A one-dimensional cluster ABCD with contact forces

The real line holds one particle A of mass 1, one particle B of mass 1, one particle C of mass 2 and one particle D of mass 4. H = Σpᵢ²/2mᵢ + Σgᵢⱼδ(xᵢ − xⱼ) over six pairs (ħ = 1), where g(AB) = −4, g(AC) = −2, g(AD) = 2, g(BC) = −1, g(BD) = −2 and g(CD) = −1. Is ABCD stable, and where is the bottom E of its spectrum?

Decimal bounds, including those on the margin of stability, are rounded outwards (lower ones down, upper ones up). Percentages come from the printed bounds.

A pair of reduced mass μ has the cusp exp(−κ|x|), with κ = −μg: κ(AB) = 4 × 1/2 = 2, κ(AC) = 2 × 2/3 = 4/3, κ(AD) = −2 × 4/5 = −8/5, κ(BC) = 1 × 2/3 = 2/3, κ(BD) = 2 × 4/5 = 8/5 and κ(CD) = 1 × 4/3 = 4/3. So AB is bound at −½ × 2 × 4 = −4, AC is bound at −½ × 4/3 × 2 = −4/3, BC is bound at −½ × 2/3 × 1 = −1/3, BD is bound at −½ × 8/5 × 2 = −8/5 and CD is bound at −½ × 4/3 × 1 = −2/3.

Hall–Post: the internal kinetic energy is the sum of the pairs' relative ones with weights (mᵢ + mⱼ)/8, and each weight divides that pair's energy. Dropping the AD repulsion leaves E ≥ −4/(1/4) − (4/3)/(3/8) − (1/3)/(3/8) − (8/5)/(5/8) − (2/3)/(3/4) = −1792/75 ≥ −23.8934.

Barta: E is at least the least Hψ/ψ of any positive ψ. The product ψ of the six cusps cancels every δ, and decays in each gap at the rate a = Σκ of the pairs spanning it. With vᵢ = −∂ᵢ ln ψ/mᵢ, the twelve orderings up to reflection have
ordering | a | v | Hψ/ψ = −Σ½mv² | probability, rounded to sum to 1
ABCD | 26/15, 2, 4/3 | −26/15, −4/15, 1/3, 1/3 | −421/225 | 0.2407
ABDC | 26/15, 2, 10/3 | −26/15, −4/15, −1/3, 5/3 | −1021/225 | 0.0963
ACBD | 26/15, 12/5, 4/3 | −26/15, −1/3, 16/15, 1/3 | −541/225 | 0.2006
ACDB | 26/15, 12/5, 64/15 | −26/15, −1/3, −7/15, 64/15 | −2509/225 | 0.0627
ADBC | 26/15, 94/15, 10/3 | −26/15, −17/15, 44/15, 5/3 | −2509/225 | 0.0307
ADCB | 26/15, 94/15, 64/15 | −26/15, −17/15, 1, 64/15 | −1063/75 | 0.0240
BACD | 64/15, 2, 4/3 | −64/15, 34/15, 1/3, 1/3 | −2701/225 | 0.0978
BADC | 64/15, 2, 10/3 | −64/15, 34/15, −1/3, 5/3 | −3301/225 | 0.0391
BCAD | 64/15, 94/15, 4/3 | −64/15, −1, 74/15, 1/3 | −1687/75 | 0.0312
BDAC | 64/15, 12/5, 10/3 | −64/15, 7/15, −14/15, 5/3 | −2869/225 | 0.0326
CABD | 10/3, 12/5, 4/3 | −5/3, 14/15, 16/15, 1/3 | −901/225 | 0.1043
CBAD | 10/3, 94/15, 4/3 | −5/3, −44/15, 74/15, 1/3 | −4381/225 | 0.0400
The least value, in BCAD, proves E ≥ −1687/75 ≥ −22.4934. The probabilities go as 1/Πa, and averaging with their unrounded values gives E ≤ −6.8126.

The v need not be a gradient. Squaring ∂ᵢ + mᵢvᵢ proves E ≥ −max Σ½mv² whenever the separation speeds of two neighbours, before and after their exchange, add up to at least −2g: 8 for AB, 4 for AC, −4 for AD, 2 for BC, 4 for BD and 2 for CD. The optimum rounds to this, with v reversed and negated in mirror images.
ordering | v | Σ½mv²
ABCD | −3.93, −0.2, 0.59, 0.74 | 9.18575
ABDC | −3.37, −0.37, 0.01, 1.86 | 9.2067
ACBD | −3.73, −0.41, 0.8, 0.93 | 9.17435
ACDB | −2.18, −0.29, −0.22, 3.65 | 9.21835
ADBC | −0.78, −1.25, 2.37, 1.72 | 9.19605
ADCB | −0.4, −1.15, 0.78, 3.43 | 9.21585
BACD | −4, 0.27, 0.57, 0.65 | 9.20635
BADC | −3.11, 1.89, −0.44, 1.48 | 9.1997
BCAD | −2.68, −0.4, 3.3, 0.05 | 9.2012
BDAC | −3.66, 0.63, −1.04, 1.07 | 9.1773
CABD | −2.16, −1.48, 1.4, 1.11 | 9.205
CBAD | −1.22, −1.5, 3.62, 0.09 | 9.1818
In CBAD, for instance, CB has −0.28 + 2.28 = 2 with BCAD, BA has 5.12 + 2.88 = 8 with CABD and AD has −3.53 − 0.47 = −4 with CBDA. Hence E ≥ −9.21835.

For an upper bound, let the rate in a gap depend freely on the two groups that it separates: a = 2.8 for A–BCD, 3.7 for B–ACD, 3.4 for C–ABD, 2.3 for D–ABC, 2.9 for AB–CD, 3.5 for AC–BD and 5.7 for AD–BC.
ordering | probability | v | Σ½mv² | contacts Σga
ABCD | 0.1458 | −2.8, −0.1, 0.3, 0.575 | 4.676 | −11.2 − 2.9 − 2.3 = −16.4
ABDC | 0.0986 | −2.8, −0.1, −0.125, 1.7 | 6.846 | −11.2 − 5.8 − 3.4 = −20.4
ACBD | 0.1208 | −2.8, −0.35, 1.2, 0.575 | 5.424 | −5.6 − 3.5 − 4.6 = −13.7
ACDB | 0.0751 | −2.8, −0.35, −0.05, 3.7 | 10.89 | −5.6 − 3.5 − 7.4 = −16.5
ADBC | 0.0502 | −2.8, −0.725, 2.3, 1.7 | 10.51 | 5.6 − 11.4 − 3.4 = −9.2
ADCB | 0.0461 | −2.8, −0.725, 1, 3.7 | 12.82 | 5.6 − 5.7 − 3.7 = −3.8
BACD | 0.1103 | −3.7, 0.8, 0.3, 0.575 | 7.916 | −14.8 − 5.8 − 2.3 = −22.9
BADC | 0.0746 | −3.7, 0.8, −0.125, 1.7 | 10.09 | −14.8 + 5.8 − 3.4 = −12.4
BCAD | 0.0561 | −3.7, −1, 3.4, 0.575 | 14.29 | −3.7 − 11.4 + 4.6 = −10.5
BDAC | 0.0618 | −3.7, 0.05, 0.1, 1.7 | 9.745 | −7.4 + 7 − 6.8 = −7.2
CABD | 0.0995 | −1.7, −0.1, 1.2, 0.575 | 4.276 | −6.8 − 14 − 4.6 = −25.4
CBAD | 0.0611 | −1.7, −2.3, 3.4, 0.575 | 11.98 | −3.4 − 22.8 + 4.6 = −21.6
The unrounded entries give E ≤ −8.1299, and sums of 3, 8 and 24 such functions give −8.2706, −8.3710 and −8.4062 (1.2 s).

Against E ≤ −8.4062, relative gaps are 184% for Hall–Post, 168% for Barta and 9.4% for the unrounded v, whose bound is −9.1962 (30 ms). Dropping the AD repulsion lowers that to −11.001. Uncertified, the optimum's multipliers (and the trial state) give probability 0.096 (0.125) to ABCD, 0.094 (0.110) to BACD and 0.087 (0.108) to ACBD, the trial state's three likeliest orderings, while ⟨δ⟩ is 2.14 (2.08) for AB, 1.74 (1.73) for AC, 0.32 (0.83) for AD, 1.67 (1.63) for BC, 1.89 (1.67) for BD and 1.55 (1.67) for CD.

The same bound on the fragments gives thresholds of at least −6.9358 for D + ABC, at least −5.4256 for C + ABD, −14/3 for AB + CD, at least −3.3186 for A + BCD, −44/15 for AC + BD, at least −1.7486 for B + ACD and −1/3 for AD + BC. So ABCD is stable, by at least 1.4704, or about 17% of |E|.